Exactly solvable pieces for the mixed-spin (3/2, 1) Heisenberg model on a 1/2-depleted body-centred cubic lattice, J = (1, 1/2)

Spins 3/2 (A sites) and 1 (B sites) sit on an infinite body-centred cubic lattice with 1/2 of its sites removed. Its 3D cell has four sites (A1, A2, B1, B2), and B2(0,1,0) is B2 shifted by (0,1,0) cells. Each cell's six bonds form two symmetry classes:
class 1, J₁ = 1: A1–B1, A1–B2(0,1,0), A2–B1(−1,0,−1), A2–B2 (making chains)
class 2, J₂ = 1/2: A1–A2, A1–A2(0,0,1) (making chains)
H = Σ J Sᵢ·Sⱼ counts each bond once, with ħ = 1. Bound the ground-state energy per site, e.

Decimal bounds are rounded outwards (lower ones down, upper ones up). Gaps and percentages come from the printed numbers.

Let cₖ be the mean of ⟨S·S⟩ over class k. The classes have 1 and 1/2 bonds per site, so e = c₁ + (1/4)c₂. An operator inequality on a small piece, averaged over its symmetry copies, constrains c₁ and c₂ in any state. Minimizing e under such constraints gives a lower bound. A piece's sites are numbered as listed, and a sum of spins shares its letter with its quantum number.

Single bonds allow −5/2 ≤ c₁ ≤ 3/2 for spins 1 and 3/2 and −15/4 ≤ c₂ ≤ 9/4 for spins 3/2 and 3/2, so e ≥ −55/16, with the optimum c = (−5/2, −15/4).

Stars.
(a) On the two-arm star {B1, A1, A2(1,0,1)}, K = S₂+S₃ and T = S₁+K give S₁·K = (1/2)T(T+1) − (1/2)K(K+1) − 1, with minimum −4 at (K, T) = (3, 2) (next −3 at (2, 1), then −2 at (1, 0)). Its two bonds of class 1 give 2c₁ ≥ −4, which the last optimum's −5 violates.
(b) On the four-arm star {A1, B1, B2(0,1,0), A2, A2(0,0,1)}, K = S₂+S₃+S₄+S₅ and T = S₁+K give S₁·K = (1/2)T(T+1) − (1/2)K(K+1) − 15/8, with minimum −9 at (K, T) = (5, 7/2) (next −15/2 at (4, 5/2), then −6 at (3, 3/2)). Its bonds 1–2, 1–3 (class 1) and 1–4, 1–5 (class 2) give 2c₁ + 2c₂ ≥ −9, which the last optimum's −25/2 violates.
By (a) and (b), e = (3/8)(2c₁) + (1/8)(2c₁ + 2c₂) ≥ −3/2 − 9/8 = −21/8, now at c = (−2, −5/2).

Trial states give upper bounds.
Put A2 and B1 down and A1 and B2 up, reversing with each step along the first or second axis. Then 4 of 4 and 2 of 2 bonds are antiparallel, so c = (−3/2, −9/4) and e ≤ −33/16 = −2.0625.
On each antiparallel bond, with i up and j down, now apply exp(−2iθ SˣᵢSʸⱼ), and write s = sin θ, u = cos θ. These gates commute, and a partner of spin S shortens a site's mean spin by u^(2S). Summing 2S over a site's partners gives m = 10 (A1, A2) and 6 (B1, B2). With g = uᵐ⁻¹, a gated bond's ⟨S·S⟩ is multiplied by gᵢgⱼ + s(gᵢ + gⱼ):
  c₁ = −(3/2)u¹⁴ − (3/2)su⁵ − (3/2)su⁹
  c₂ = −(9/4)u¹⁸ − (9/2)su⁹
At s = 0.12, c ≈ (−1.6974, −2.4805) and e ≤ −2.3175.

Each row keeps the pieces above it, except in the last column. Gaps run from the exact fractions above to the −2.3175 of the gated state, relative to its magnitude.
pieces added | inequalities kept for these pieces (the strongest for each left side) | e ≥ | gap | e ≥ from these and single bonds
single bonds | 4 | −3.4375 | 48% | −3.4375
stars | 5 | −2.6250 | 13% | −2.6250
Of the inequalities kept in all rows together, three aren't printed above, as no bound in the table needs them.

So −2.6250 ≤ e ≤ −2.3175. The gated state leaves slack 0.6052 in (a) and 0.6442 in (b). Multiplied by 3/8 and 1/8, that is 74% and 26% of the gap of 0.3075. With e ≤ −2.3175, the inequalities above force −2.000 ≤ c₁ ≤ −1.590; −2.910 ≤ c₂ ≤ −1.270. Separable pairs have c₁ ≥ −3/2, so there are entangled bonds in class 1.